Three lower bounds compared for a quadratic-plus-sextic potential in four dimensions

(a) A particle in four dimensions has H = −∇² + V with V = r⁶/2 − r² (ħ²/2m = 1). E₀ is its lowest energy. Bound E₀ by a solvable potential, by a factorization and by Temple's inequality.
(b) E₀ is its lowest energy with angular momentum ℓ = 1. The rest is as in (a).

Bounds are rounded outwards (lower ones down, upper ones up), and energy variances are rounded up. Gaps, percentages and ratios of misses come from the rounded numbers as printed.

(a) The ground state has no node, so work among radial states. Here ∇²ψ = ψ″ + 3ψ′/r, with weight r³.

The harmonic potential V₀ = 9r²/4 has levels eₙ = (3/2)(4n + 4). Since
  V − V₀ + 16/5 = r⁶/2 − 13r²/4 + 16/5 = (r² − 3/2)²(r²/2 + 19/16) + (5/16)(r² − 13/10)² ≥ 0
min–max gives E₀ ≥ 6 − 16/5 = 14/5.

For real W(r), integrating ‖ψ′ + Wψ‖² by parts gives H = A†A + U, with A = d/dr + W and U = V + div W − W², where div W = W′ + 3W/r (it is enough to treat ψ that vanish near r = 0). As A†A ≥ 0, E₀ ≥ inf U, and a number lies under U if the difference can be written with no negative term. With W = br³ + ar, U = (1/2 − b²)r⁶ − 2abr⁴ + (−a² + 6b − 1)r² + 4a, and inf U is largest near a = 1.01 and b = 0.467. For W = r³/2 + r,
  div W = 3r² + 4 and W² = r⁶/4 + r⁴ + r²
  U = r⁶/4 − r⁴ + r² + 4
  U − 4 = r⁶/4 − r⁴ + r² = (1/4)r²(r² − 2)² ≥ 0
so E₀ ≥ 4.

Let E₁ be the next level in this sector. The harmonic potential V₀ = 4r² has levels eₙ = 2(4n + 4). Since
  V − V₀ + 49/8 = r⁶/2 − 5r² + 49/8 = (1/2)r²(r² − 2)² + 2(r² − 7/4)² ≥ 0
min–max gives E₁ ≥ 16 − 49/8 = 79/8. If E₁ ≥ ρ, then (H − E₀)(H − ρ) ≥ 0, so a state of mean energy η < ρ and variance σ² gives Temple's bounds η − σ²/(ρ − η) ≤ E₀ ≤ η.

For ψ = (1 + r²)φ with φ = e^(−3r²/2), (H − 4)ψ = (r⁸/2 + r⁶/2 − 10r⁴ + 10r²)φ. Averaging over the normalized φ², ⟨rⁿ⁺²⟩/⟨rⁿ⟩ = (n + 4)/6, so ⟨r²⟩ = 2/3, ⟨r⁴⟩ = 2/3, ⟨r⁶⟩ = 8/9, ⟨r⁸⟩ = 40/27, ⟨r¹⁰⟩ = 80/27, ⟨r¹²⟩ = 560/81, ⟨r¹⁴⟩ = 4480/243 and ⟨r¹⁶⟩ = 4480/81. Then
  ‖ψ‖² = ⟨r⁴ + 2r² + 1⟩ = 2/3 + 4/3 + 1 = 3
  (ψ, (H − 4)ψ) = ⟨r¹⁰/2 + r⁸ − 19r⁶/2 + 10r²⟩ = 40/27 + 40/27 − 76/9 + 20/3 = 32/27
  ‖(H − 4)ψ‖² = ⟨r¹⁶/4 + r¹⁴/2 − 39r¹²/4 + 110r⁸ − 200r⁶ + 100r⁴⟩ = 1120/81 + 2240/243 − 1820/27 + 4400/27 − 1600/9 + 200/3 = 1820/243
so η = 4 + (32/27)/3 = 356/81 and σ² = (1820/243)/3 − (32/81)² < 2.35. Thus E₀ ≥ 356/81 − 2.35/(79/8 − 356/81) > 3.96.

So 4.00 ≤ E₀ ≤ 4.40, a gap of 8.4% of the zero-point energy (4.76). Numerically (uncertified) E₀ ≈ 4.213. On the same scale the lower bounds 2.80, 4.00 and 3.96 miss it by 30%, 4.5% and 5.3%, and the upper by 3.9%. Here the factorization comes 0.253/0.213 ≈ 1.2 times closer than Temple's inequality.

(b) Writing ψ = rYf(r), with Y a spherical harmonic, makes f a radial function in 6 dimensions, with ∇²f = f″ + 5f′/r and weight r⁵.

The harmonic potential V₀ = 4r² has levels eₙ = 2(4n + 6). Since
  V − V₀ + 49/8 = r⁶/2 − 5r² + 49/8 = (1/2)r²(r² − 2)² + 2(r² − 7/4)² ≥ 0
min–max gives E₀ ≥ 12 − 49/8 = 47/8.

For real W(r), integrating ‖f′ + Wf‖² by parts gives H = A†A + U, with A = d/dr + W and U = V + div W − W², where div W = W′ + 5W/r (it is enough to treat f that vanish near r = 0). With W = br³ + ar, U = (1/2 − b²)r⁶ − 2abr⁴ + (−a² + 8b − 1)r² + 6a, and inf U is largest near a = 1.24 and b = 0.452. For W = 7r³/16 + 5r/4,
  div W = 7r²/2 + 15/2 and W² = 49r⁶/256 + 35r⁴/32 + 25r²/16
  U = 79r⁶/256 − 35r⁴/32 + 15r²/16 + 15/2
  U − 297/40 = 79r⁶/256 − 35r⁴/32 + 15r²/16 + 3/40 = (79/256)r²(r² − 9/5)² + (11/640)(r² − 2)² + 41r²/6400 + 1/160 ≥ 0
so E₀ ≥ 297/40 > 7.42.

With the same comparison to V₀ = 4r², min–max gives E₁ ≥ 20 − 49/8 = 111/8.

For f = (1 + r²)φ with φ = e^(−3r²/2), (H − 8)f = (r⁸/2 + r⁶/2 − 10r⁴ + 12r² − 2)φ. Averaging over the normalized φ², ⟨rⁿ⁺²⟩/⟨rⁿ⟩ = (n + 6)/6, so ⟨r²⟩ = 1, ⟨r⁴⟩ = 4/3, ⟨r⁶⟩ = 20/9, ⟨r⁸⟩ = 40/9, ⟨r¹⁰⟩ = 280/27, ⟨r¹²⟩ = 2240/81, ⟨r¹⁴⟩ = 2240/27 and ⟨r¹⁶⟩ = 22400/81. Then
  ‖f‖² = ⟨r⁴ + 2r² + 1⟩ = 4/3 + 2 + 1 = 13/3
  (f, (H − 8)f) = ⟨r¹⁰/2 + r⁸ − 19r⁶/2 + 2r⁴ + 10r² − 2⟩ = 140/27 + 40/9 − 190/9 + 8/3 + 10 − 2 = −22/27
  ‖(H − 8)f‖² = ⟨r¹⁶/4 + r¹⁴/2 − 39r¹²/4 + 2r¹⁰ + 110r⁸ − 242r⁶ + 184r⁴ − 48r² + 4⟩ = 5600/81 + 1120/27 − 7280/27 + 560/27 + 4400/9 − 4840/9 + 736/3 − 48 + 4 = 1148/81
so η = 8 + (−22/27)/(13/3) = 914/117 and σ² = (1148/81)/(13/3) − (22/117)² < 3.24. Thus E₀ ≥ 914/117 − 3.24/(111/8 − 914/117) > 7.27.

So 7.42 ≤ E₀ ≤ 7.82, a gap of 4.8% of the height above the bottom of the well (8.25). Numerically (uncertified) E₀ ≈ 7.707. On the same scale the lower bounds 5.87, 7.42 and 7.27 miss it by 22%, 3.5% and 5.3%, and the upper by 1.4%. Here the factorization comes 0.437/0.287 ≈ 1.5 times closer than Temple's inequality.